# Decoupling the two spins with squares of Cholesky vectors: one C–N σ bond and one lone pair of cytosine with the three bonds at N1 each 8° out of plane

Cytosine (C₄H₅N₃O, SMILES Nc1cc[nH]c(=O)n1, with its heavy atoms numbered from the left), with the three bonds at N1 each 8° out of plane. Bond lengths in Å: N1–C2 1.35. We keep 4 electrons in 3 localized RHF/6-31G orbitals, and freeze the other 54. Filled in the mean field: 1 = σ(N1–C2), 2 = p(N1). Empty: 3 = σ*(N1–C2). The exchange integrals (pq|pq) listed below are rounded up, to keep the repulsion positive.

H = Σ h_pq E_pq + ½ Σ (pq|rs) (E_pq E_rs − δ_qr E_ps), where E_pq = a†_p↑ a_q↑ + a†_p↓ a_q↓. It is defined by these rounded integrals, in units of 10 millihartree, with h_pq = h_qp and (pq|rs) = (qp|rs) = (rs|pq). Any others are zero.
h11 = −285, h22 = −215, h33 = −155, h12 = 6, h13 = −24, h23 = 3
(11|11) = 79, (11|22) = 55, (11|33) = 71, (22|22) = 61, (22|33) = 53, (33|33) = 70
(12|12) = 6, (13|13) = 17, (23|23) = 3
(11|13) = 4, (11|23) = −1, (22|12) = −2, (22|13) = 11, (22|23) = −1, (33|13) = 2, (33|23) = −1
(12|13) = −1, (12|23) = 2

Proved bounds are rounded outwards, and the gaps between them come from the printed numbers. Means, estimates and other approximate numbers below are rounded one at a time, so a list of them can miss its exact total in the last digit, and one that shows as zero may just be small. The bounds and gains that are used to compare choices come from unrounded coefficients, so a proof with rounded ones can differ from them. Choices that are combined are tuned again together, so their gains do not simply add.

The aim is to bound the lowest energy E of 4 electrons from below. Every level has a state with two electrons of each spin. One spin then has 3 states, against 9 for both together. So the plan is to pay for the repulsion between opposite spins with squares, and to solve what is left for each spin exactly.

## A trial state

H is small enough to diagonalize numerically, so we use the ground state and its energy to choose a short trial state, allowing up to seven configurations and 26 determinants in all. For an upper bound, mix these configurations, where |220⟩ means a†_1↑ a†_1↓ a†_2↑ a†_2↓ acting on the vacuum, and so on:
φ1 = |220⟩
φ2 = |022⟩
The determinant |220⟩ has the energy −2·285 − 2·215 + 79 + 61 + 4·55 − 2·6 = −652. By the Slater–Condon rules, the lower triangle of ⟨φi|H + 652|φj⟩ is
φ1: 0
φ2: 17, 249
Take ψ = 50 φ1 − 3 φ2. Then ⟨ψ|H + 652|ψ⟩ = −2859 and ⟨ψ|ψ⟩ = 2509, so E ≤ −652 − 2859/2509 ≤ −653.13.

## The repulsion between the spins

For one spin, let δn1 be the occupation of orbital 1 less its value in φ1, let T12 = a†_1 a_2 + a†_2 a_1, and so on, and let X_pq be δn_p for p = q and T_pq for p < q. Then
H = −250 + H↑ + H↓ + C, with C = Σ (pq|rs) X_pq↑ X_rs↓.
Here H↑ has all the terms that act only on up electrons, along with the mean field of the down electrons in φ1, and likewise H↓. Eliminate δn3, since the δn add up to zero, and factorize C by Cholesky's method, each time taking the largest remaining diagonal element among the T that excite φ1. With the vectors rounded, and their weights lowered to keep the rest positive,
C = 16.9 L1↑ L1↓ + 2.9 L2↑ L2↓ + C′
L1 = T13 + 0.12 δn1 + 0.53 δn2 − 0.06 T12
L2 = T23 + 0.67 T12
Exact elimination shows that the matrix of C′ is positive too, so C′ is a sum of more such terms.

## The plain squares

The square (L↑ + L↓)² shows that L↑ L↓ ≥ −½ L↑² − ½ L↓². Using this for every term cancels the repulsion within each spin too, and leaves each spin the one-electron operator
F = −211 − 68 δn1 − 18 δn2 + 48 δn3 + 3 T12 + 2 T13 + 0.5 T23
Its lowest eigenvalue, rounded down and checked in exact arithmetic, gives Onsager's bound, E ≥ −250 − 2·211.04 = −672.08, which is about 18.95 below the upper bound. In φ1, each T_ia from a filled to an empty orbital has ⟨T_ia²⟩ = 1, so these squares have the mean Σ (ia|ia) = 17 + 3 = 20.

## Squares that nearly vanish

Let A be the anti-Hermitian partner of L, with a†_i a_a − a†_a a_i in place of each such T_ia, and no other terms. Then L + A annihilates φ1. For any w > 0 and any y,
w |L↑ + y A↑ + L↓/4w|² = ½ L↑ L↓ + w |L↑ + y A↑|² + L↓²/16w,
where |B|² = B†B, and the same square with the spins exchanged pays for the other half. The plain square has w = ¼ and y = 0. With y near 1, a larger w lowers φ1 less, but lowers the state that L excites more. Suppose that L has the weight K, and that the state excited by its first T lies Δ above φ1 in F. If nothing else mattered, the best values would be w = √(Δ² + K²)/4K and y = Δ/√(Δ² + K²), and would raise the bound by K + Δ − √(Δ² + K²).

That estimate takes each vector alone, and ignores all other states and terms. The last column is what each really adds to those above it, with every w and y tuned (computed, not proved).

| vector | K | Δ | estimated w | estimated gain | computed gain |
| --- | --- | --- | --- | --- | --- |
| L1 | 16.9 | 116 | 1.7 | 15.68 | 15.36 |
| L2 | 2.9 | 66 | 5.7 | 2.84 | 2.96 |

Treat L1 and L2, and keep the plain squares for the rest. Each spin is then left with the matrix F − Σ K (w |L + y A|² + L²/16w − ½ L²). Rounding can spoil the best w and y, so for a proof we tune them three times, with different safety margins, and keep the best rounded set.
Tuning gives (w, y) = (1.65, 0.99) for L1 and (w, y) = (2.3, 1.05) for L2. With one spin's occupations written in a row, the diagonal elements of its matrix are then about
110: −201.8, 101: −179.7, 011: −200.4
Its lowest eigenvector has a weight of about 1.00 on the mean field, and its lowest eigenvalue is at least −201.89. So E ≥ −250 − 2·201.89 = −653.78.

The lower bound is at most 0.65 below the upper bound. Evaluating each nonnegative part in ψ shows where that slack lies.

| part | slack |
| --- | --- |
| the squares for L1 | 0.06 |
| the squares for L2 | 0.21 |
| the plain squares for the rest of C | 0.25 |
| each spin's matrix, above its lowest eigenvalue | 0.11 |
| rounding of the total and of the rows above | 0.02 |

## Recentring

Each spin can now move away from the mean field without paying for the repulsion between the two spins' displacements. To make it pay, measure each X from a new centre x. Then
C = Σ (pq|rs) [(X↑ − x)_pq (X↓ − x)_rs + x_pq (X↑ + X↓ − x)_rs].
Treat the first term as before, with the same A, and give each spin its own linear term and half of the constant. The best centres are the means of the X in the lowest state, or mixture of states, that results.

In the present eigenvector, the largest means are about −0.08 for T13 and −0.09 for T23. A numerical search leads to the centres −0.01 for δn1, 0.01 for δn3 and −0.03 for T23.
Tuning gives (w, y) = (1.64, 0.99) for L1 and (w, y) = (3.4, 1.02) for L2. With one spin's occupations written in a row, the diagonal elements of its matrix are then about
110: −201.8, 101: −193.3, 011: −201.0
Its lowest eigenvector has a weight of about 1.00 on the mean field, and its lowest eigenvalue is at least −201.83. So E ≥ −250 − 2·201.83 = −653.66.

The lower bound is at most 0.53 below the upper bound. Evaluating each nonnegative part in ψ shows where that slack lies.

| part | slack |
| --- | --- |
| the squares for L1 | 0.06 |
| the squares for L2 | 0.17 |
| the plain squares for the rest of C | 0.25 |
| each spin's matrix, above its lowest eigenvalue | 0.04 |
| rounding of the total and of the rows above | 0.01 |

## Result

So −653.66 ≤ E ≤ −653.13 is proved for this Hamiltonian. The window is 0.53 wide (about 5.3 millihartree), against the 1.13 by which the upper bound lies below the mean-field determinant. Diagonalizing in floating point gives E ≈ −653.22, which isn't part of the proof.

# The same method for one Cl–O σ bond and three lone pairs of the cation [SiH3][OH+]Cl

The cation ClH₄OSi⁺ (SMILES [SiH3][OH+]Cl). Bond lengths in Å: O–Cl 1.76. We keep 8 electrons in 5 localized RHF/6-31G orbitals, and freeze the other 34. Filled in the mean field: 1 = s(Cl), 2 = σ(O–Cl), 3 = p(Cl), 4 = p′(Cl). Empty: 5 = σ*(O–Cl). The exchange integrals (pq|pq) listed below are rounded up, to keep the repulsion positive.

H = Σ h_pq E_pq + ½ Σ (pq|rs) (E_pq E_rs − δ_qr E_ps), where E_pq = a†_p↑ a_q↑ + a†_p↓ a_q↓. It is defined by these rounded integrals, in millihartree, with h_pq = h_qp and (pq|rs) = (qp|rs) = (rs|pq). Any others are zero.
h11 = −4518, h22 = −3832, h33 = −3898, h44 = −3899, h55 = −3561, h12 = −249, h13 = 1, h14 = 1, h15 = 136, h23 = 4, h24 = 2, h25 = 403, h45 = −1
(11|11) = 602, (11|22) = 373, (11|33) = 542, (11|44) = 544, (11|55) = 467, (22|22) = 641, (22|33) = 368, (22|44) = 368, (22|55) = 530, (33|33) = 546, (33|44) = 486, (33|55) = 433, (44|44) = 549, (44|55) = 434, (55|55) = 521
(12|12) = 30, (13|13) = 118, (14|14) = 119, (15|15) = 79, (23|23) = 13, (24|24) = 13, (25|25) = 162, (34|34) = 31, (35|35) = 24, (45|45) = 24
(11|12) = −3, (11|14) = 1, (11|15) = 22, (11|25) = −114, (22|12) = 35, (22|13) = −1, (22|15) = −75, (22|23) = −1, (22|24) = −1, (22|25) = 118, (22|45) = 1, (33|12) = 15, (33|14) = −1, (33|15) = −12, (33|25) = −92, (44|12) = 14, (44|14) = −2, (44|15) = −11, (44|24) = −1, (44|25) = −93, (55|12) = 18, (55|15) = −34, (55|24) = −1, (55|25) = 21
(12|15) = −45, (12|25) = −10, (13|23) = 11, (13|34) = −1, (13|35) = −14, (14|24) = 11, (14|25) = 1, (14|45) = −14, (15|25) = −17, (15|45) = −1, (23|35) = −16, (24|45) = −16

The aim is to bound the lowest energy E of 8 electrons from below. Every level has a state with four electrons of each spin. One spin then has 5 states, against 25 for both together.

## A trial state

H is small enough to diagonalize numerically, so we use the ground state and its energy to choose a short trial state, allowing up to seven configurations and 26 determinants in all. For an upper bound, mix these configurations, where |↑↓222⟩ means a†_1↑ a†_2↓ a†_3↑ a†_3↓ a†_4↑ a†_4↓ a†_5↑ a†_5↓ acting on the vacuum, and so on:
φ1 = |22220⟩
φ2 = |20222⟩
φ3 = |02222⟩
φ4 = |↑↓222⟩ − |↓↑222⟩
φ5 = |2↑22↓⟩ − |2↓22↑⟩
φ6 = |22202⟩
The determinant |22220⟩ has the energy −2·4518 − 2·3832 − 2·3898 − 2·3899 + 602 + 641 + 546 + 549 + 4·373 + 4·542 + 4·544 + 4·368 + 4·368 + 4·486 − 2·30 − 2·118 − 2·119 − 2·13 − 2·13 − 2·31 = −19880. By the Slater–Condon rules, the lower triangle of ⟨φi|H + 19880|φj⟩ is
φ1: 0
φ2: 162, 1180
φ3: 79, 30, 1699
φ4: 34, −326, −250, 2442
φ5: 0, −194, 90, −102, 1402
φ6: 24, 13, 119, −22, 32, 572
Take ψ = 50 φ1 − 7 φ2 − 2 φ3 − 2 φ4 − φ5 − φ6. Then ⟨ψ|H + 19880|ψ⟩ = −74460 and ⟨ψ|ψ⟩ = 2564, so E ≤ −19880 − 74460/2564 ≤ −19909.0.

## The repulsion between the spins

For one spin, let δn1 be the occupation of orbital 1 less its value in φ1, let T12 = a†_1 a_2 + a†_2 a_1, and so on, and let X_pq be δn_p for p = q and T_pq for p < q. Then
H = −7700 + H↑ + H↓ + C, with C = Σ (pq|rs) X_pq↑ X_rs↓.
Eliminate δn5, since the δn add up to zero, and factorize C by Cholesky's method, each time taking the largest remaining diagonal element among the T that excite φ1. With the vectors rounded, and their weights lowered to keep the rest positive,
C = 160 L1↑ L1↓ + 76 L2↑ L2↓ + 23 L3↑ L3↓ + 23 L4↑ L4↓ + C′
L1 = T25 − 0.83 δn1 + 0.6 δn2 − 0.7 δn3 − 0.7 δn4 − 0.06 T12 + 0.01 T14 − 0.1 T15
L2 = T15 + 0.55 δn1 − 0.41 δn2 + 0.14 δn3 + 0.15 δn4 − 0.59 T12 − 0.01 T25 − 0.01 T45
L3 = T35 − 0.58 T13 − 0.67 T23
L4 = T45 + 0.02 δn1 + 0.03 δn2 − 0.02 T12 − 0.58 T14 − 0.01 T15 − 0.67 T24
Exact elimination shows that the matrix of C′ is positive too, so C′ is a sum of more such terms.

## The plain squares

The square (L↑ + L↓)² shows that L↑ L↓ ≥ −½ L↑² − ½ L↓². Using this for every term cancels the repulsion within each spin too, and leaves each spin the one-electron operator
F = −6234.5 − 870 δn1 − 761.5 δn2 − 380 δn3 − 373 δn4 − 238 δn5 − 145.5 T12 − T13 − 1.5 T14 + 9 T15 + 2.5 T23 − T24 + 10 T25 + T45
Its lowest eigenvalue, rounded down and checked in exact arithmetic, gives Onsager's bound, E ≥ −7700 − 2·6234.8 = −20169.6, which is about 260.6 below the upper bound. In φ1, each T_ia from a filled to an empty orbital has ⟨T_ia²⟩ = 1, so these squares have the mean Σ (ia|ia) = 79 + 162 + 24 + 24 = 289.

## Squares that nearly vanish

The last column is what each really adds to those above it, with every w and y tuned (computed, not proved).

| vector | K | Δ | estimated w | estimated gain | computed gain |
| --- | --- | --- | --- | --- | --- |
| L1 | 160 | 523.5 | 0.9 | 136.1 | 116.9 |
| L2 | 76 | 632 | 2.1 | 71.4 | 73.7 |
| L3 | 23 | 142 | 1.6 | 21.1 | 14.2 |
| L4 | 23 | 135 | 1.5 | 21.1 | 9.4 |

Treat L1, L2, L3 and L4, and keep the plain squares for the rest.
Tuning gives (w, y) = (0.53, 0.97) for L1, (w, y) = (0.88, 0.93) for L2, (w, y) = (0.39, 0.79) for L3 and (w, y) = (0.32, 0.66) for L4. With one spin's occupations written in a row, the diagonal elements of its matrix are then about
11110: −6127, 11101: −6125, 11011: −6127, 10111: −6006, 01111: −5861
Its lowest eigenvector has a weight of about 0.02 on the mean field, and its lowest eigenvalue is at least −6128.6. So E ≥ −7700 − 2·6128.6 = −19957.2.

The lower bound is at most 48.2 below the upper bound.

| part | slack |
| --- | --- |
| the squares for L1 | 9.7 |
| the squares for L2 | 8.8 |
| the squares for L3 | 7.8 |
| the squares for L4 | 9.4 |
| the plain squares for the rest of C | 7.1 |
| each spin's matrix, above its lowest eigenvalue | 5.2 |
| rounding of the total and of the rows above | 0.2 |

We also tried measuring each X in the squares from a new centre, found by a numerical search. A proof with the new centres raises the bound by only about 6.6, so keep the simpler one.

## Result

So −19957.2 ≤ E ≤ −19909.0 is proved for this Hamiltonian. The window is 48.2 millihartree wide, against the 29 by which the upper bound lies below the mean-field determinant. Diagonalizing in floating point gives E ≈ −19909.7, which isn't part of the proof.

# The same method for 6 electrons in 5 orbitals of triazene with its N1–N2 bond stretched to 2.70 Å

Triazene (H₃N₃, SMILES NN=N, with its heavy atoms numbered from the left), with its N1–N2 bond stretched from 1.32 to 2.70 Å. Bond lengths in Å: N2–N3 1.22. We keep 6 electrons in 5 delocalized RHF/6-31G* orbitals, named by their main parts, and freeze the other 18. Filled in the mean field: 1 = σ(N1–N2) − sp(N3), 2 = σ(N1–N2) + sp(N3), 3 = π(N2–N3). Empty: 4 = σ*(N1–N2–N3), 5 = π*(N2–N3). The exchange integrals (pq|pq) listed below are rounded up, to keep the repulsion positive.

H = Σ h_pq E_pq + ½ Σ (pq|rs) (E_pq E_rs − δ_qr E_ps), where E_pq = a†_p↑ a_q↑ + a†_p↓ a_q↓. It is defined by these rounded integrals, in millihartree, with h_pq = h_qp and (pq|rs) = (qp|rs) = (rs|pq). Any others are zero.
h11 = −2715, h22 = −2165, h33 = −2568, h44 = −2083, h55 = −2262, h12 = 241, h14 = −8, h24 = 195, h35 = 163
(11|11) = 520, (11|22) = 332, (11|33) = 450, (11|44) = 379, (11|55) = 462, (22|22) = 485, (22|33) = 274, (22|44) = 374, (22|55) = 284, (33|33) = 548, (33|44) = 415, (33|55) = 552, (44|44) = 488, (44|55) = 444, (55|55) = 587
(12|12) = 143, (13|13) = 34, (14|14) = 73, (15|15) = 39, (23|23) = 9, (24|24) = 110, (25|25) = 12, (34|34) = 13, (35|35) = 176, (45|45) = 18
(11|12) = −139, (11|14) = 52, (11|24) = −80, (11|35) = −84, (22|12) = 65, (22|14) = 47, (22|24) = 101, (22|35) = −11, (33|12) = −90, (33|14) = −21, (33|24) = −92, (33|35) = −9, (44|12) = 20, (44|14) = −45, (44|24) = −16, (44|35) = 71, (55|12) = −90, (55|14) = −29, (55|24) = −98, (55|35) = 14
(12|14) = −41, (12|24) = 96, (12|35) = 83, (13|15) = −29, (13|23) = −14, (13|25) = 19, (13|34) = 1, (13|45) = −14, (14|24) = 19, (14|35) = −76, (15|23) = 18, (15|25) = −17, (15|34) = −12, (15|45) = 2, (23|25) = −8, (23|34) = −6, (23|45) = 2, (24|35) = 8, (25|34) = 1, (25|45) = −9, (34|45) = 7

The aim is to bound the lowest energy E of 6 electrons from below. Every level has a state with three electrons of each spin. One spin then has 10 states, against 100 for both together.

## A trial state

H is small enough to diagonalize numerically, so we use the ground state and its energy to choose a short trial state, allowing up to seven configurations and 26 determinants in all. For an upper bound, mix these configurations, where |↑22↓0⟩ means a†_1↑ a†_2↑ a†_2↓ a†_3↑ a†_3↓ a†_4↓ acting on the vacuum, and so on:
φ1 = |22200⟩
φ2 = |22002⟩
φ3 = |20220⟩
φ4 = |↑2↑↓↓⟩ + |↑2↓↑↓⟩ − 2|↑2↓↓↑⟩ − 2|↓2↑↑↓⟩ + |↓2↑↓↑⟩ + |↓2↓↑↑⟩
φ5 = |02220⟩
φ6 = |↑22↓0⟩ − |↓22↑0⟩
φ7 = |02202⟩
The determinant |22200⟩ has the energy −2·2715 − 2·2165 − 2·2568 + 520 + 485 + 548 + 4·332 + 4·450 + 4·274 − 2·143 − 2·34 − 2·9 = −9491. By the Slater–Condon rules, the lower triangle of ⟨φi|H + 9491|φj⟩ is
φ1: 0
φ2: 176, 723
φ3: 110, 0, 1051
φ4: 456, 372, 0, 12870
φ5: 73, 0, 143, 372, 1368
φ6: −2, 0, −192, −936, −196, 1264
φ7: 39, 34, 0, −84, 18, 4, 1167
Take ψ = 100 φ1 − 21 φ2 − 10 φ3 − 3 φ4 − 4 φ5 − 4 φ6 − 3 φ7. Then ⟨ψ|H + 9491|ψ⟩ = −694168 and ⟨ψ|ψ⟩ = 10706, so E ≤ −9491 − 694168/10706 ≤ −9555.8.

## The repulsion between the spins

For one spin, let δn1 be the occupation of orbital 1 less its value in φ1, let T12 = a†_1 a_2 + a†_2 a_1, and so on, and let X_pq be δn_p for p = q and T_pq for p < q. Then
H = −3665 + H↑ + H↓ + C, with C = Σ (pq|rs) X_pq↑ X_rs↓.
Eliminate δn5, since the δn add up to zero, and factorize C by Cholesky's method, each time taking the largest remaining diagonal element among the T that excite φ1. With the vectors rounded, and their weights lowered to keep the rest positive,
C = 174 L1↑ L1↓ + 108 L2↑ L2↓ + 38 L3↑ L3↓ + 35 L4↑ L4↓ + 9 L5↑ L5↓ + 2 L6↑ L6↓ + C′
L1 = T35 − 0.56 δn1 − 0.14 δn2 − 0.13 δn3 + 0.32 δn4 + 0.47 T12 − 0.43 T14 + 0.05 T24
L2 = T24 + 0.21 δn1 + 1.83 δn2 + 0.07 δn3 + 0.72 δn4 + 0.84 T12 + 0.21 T14 − 0.01 T35
L3 = T15 − 0.74 T13 + 0.46 T23 − 0.44 T25 − 0.31 T34 + 0.05 T45
L4 = T14 + 0.95 δn1 + 0.67 δn2 − 0.09 δn3 − 0.23 δn4 − 0.69 T12 − 0.03 T35
L5 = T34 − 0.83 T13 − 0.02 T15 − 0.06 T23 − 0.45 T25 + 0.81 T45
L6 = T25 + 1.16 T13 − 0.13 T15 − 0.2 T23 − 0.05 T34 − 1.73 T45
Exact elimination shows that the matrix of C′ is positive too, so C′ is a sum of more such terms.

## The plain squares

The square (L↑ + L↓)² shows that L↑ L↓ ≥ −½ L↑² − ½ L↓². Using this for every term cancels the repulsion within each spin too, and leaves each spin the one-electron operator
F = −3124.5 − 515.5 δn1 − 362.5 δn2 − 414 δn3 − 98 δn4 − 82 δn5 − 44 T12 + 95 T14 + 38.5 T24 − 32.5 T35
Its lowest eigenvalue, rounded down and checked in exact arithmetic, gives Onsager's bound, E ≥ −3665 − 2·3151.1 = −9967.2, which is about 411.4 below the upper bound. In φ1, each T_ia from a filled to an empty orbital has ⟨T_ia²⟩ = 1, so these squares have the mean Σ (ia|ia) = 73 + 39 + 110 + 12 + 13 + 176 = 423.

## Squares that nearly vanish

The last column is what each really adds to those above it, with every w and y tuned (computed, not proved).

| vector | K | Δ | estimated w | estimated gain | computed gain |
| --- | --- | --- | --- | --- | --- |
| L1 | 174 | 332 | 0.5 | 131.2 | 129.6 |
| L2 | 108 | 264.5 | 0.7 | 86.8 | 111.0 |
| L3 | 38 | 433.5 | 2.9 | 36.3 | 56.2 |
| L4 | 35 | 417.5 | 3.0 | 33.5 | 25.8 |
| L5 | 9 | 316 | 8.8 | 8.9 | 5.6 |
| L6 | 2 | 280.5 | 35.1 | 2.0 | 1.5 |

Treat L1, L2, L3, L4 and L5, and keep the plain squares for the rest.
Tuning gives (w, y) = (0.41, 0.78) for L1, (w, y) = (0.43, 1.06) for L2, (w, y) = (0.82, 1.19) for L3, (w, y) = (0.46, 0.98) for L4 and (w, y) = (0.67, 0.79) for L5. With one spin's occupations written in a row, the lowest diagonal elements of its matrix are then about
11100: −2981, 11010: −2839, 10110: −2977, 11001: −2910, 10101: −2887, 10011: −2947, 01011: −2820, 00111: −2886
Its lowest eigenvector has a weight of about 0.81 on the mean field, and its lowest eigenvalue is at least −2987.1. So E ≥ −3665 − 2·2987.1 = −9639.2.

The lower bound is at most 83.4 below the upper bound.

| part | slack |
| --- | --- |
| the squares for L1 | 12.9 |
| the squares for L2 | 21.4 |
| the squares for L3 | 9.5 |
| the squares for L4 | 10.2 |
| the squares for L5 | 2.8 |
| the plain squares for the rest of C | 12.0 |
| each spin's matrix, above its lowest eigenvalue | 14.6 |

## Recentring

Each spin can now move away from the mean field without paying for the repulsion between the two spins' displacements. To make it pay, measure each X from a new centre x.

In the present eigenvector, the largest means are about 0.19 for δn4, −0.55 for T24 and 0.23 for T35. With every vector treated, and the centres tuned to suit, going back to the plain square would lose about 1.0 for L6 (computed, not proved). So treat the same vectors as before. For that choice, a numerical search leads to the centres −0.02 for δn1, −0.06 for δn2, −0.06 for δn3, 0.08 for δn4, 0.06 for δn5, 0.06 for T12, −0.06 for T14, −0.02 for T24 and −0.08 for T35.
Tuning gives (w, y) = (0.46, 0.76) for L1, (w, y) = (0.49, 0.96) for L2, (w, y) = (0.76, 1.11) for L3, (w, y) = (0.54, 0.97) for L4 and (w, y) = (0.62, 0.74) for L5. With one spin's occupations written in a row, the lowest diagonal elements of its matrix are then about
11100: −2977, 11010: −2831, 10110: −2962, 11001: −2921, 10101: −2873, 10011: −2941, 01011: −2813, 00111: −2843
Its lowest eigenvector has a weight of about 0.97 on the mean field, and its lowest eigenvalue is at least −2979.1. So E ≥ −3665 − 2·2979.1 = −9623.2.

The lower bound is at most 67.4 below the upper bound.

| part | slack |
| --- | --- |
| the squares for L1 | 10.4 |
| the squares for L2 | 17.8 |
| the squares for L3 | 8.4 |
| the squares for L4 | 9.0 |
| the squares for L5 | 3.1 |
| the plain squares for the rest of C | 12.1 |
| each spin's matrix, above its lowest eigenvalue | 6.5 |
| rounding of the total and of the rows above | 0.1 |

## Result

So −9623.2 ≤ E ≤ −9555.8 is proved for this Hamiltonian. The window is 67.4 millihartree wide, against the 64.8 by which the upper bound lies below the mean-field determinant. Diagonalizing in floating point gives E ≈ −9559.8, which isn't part of the proof.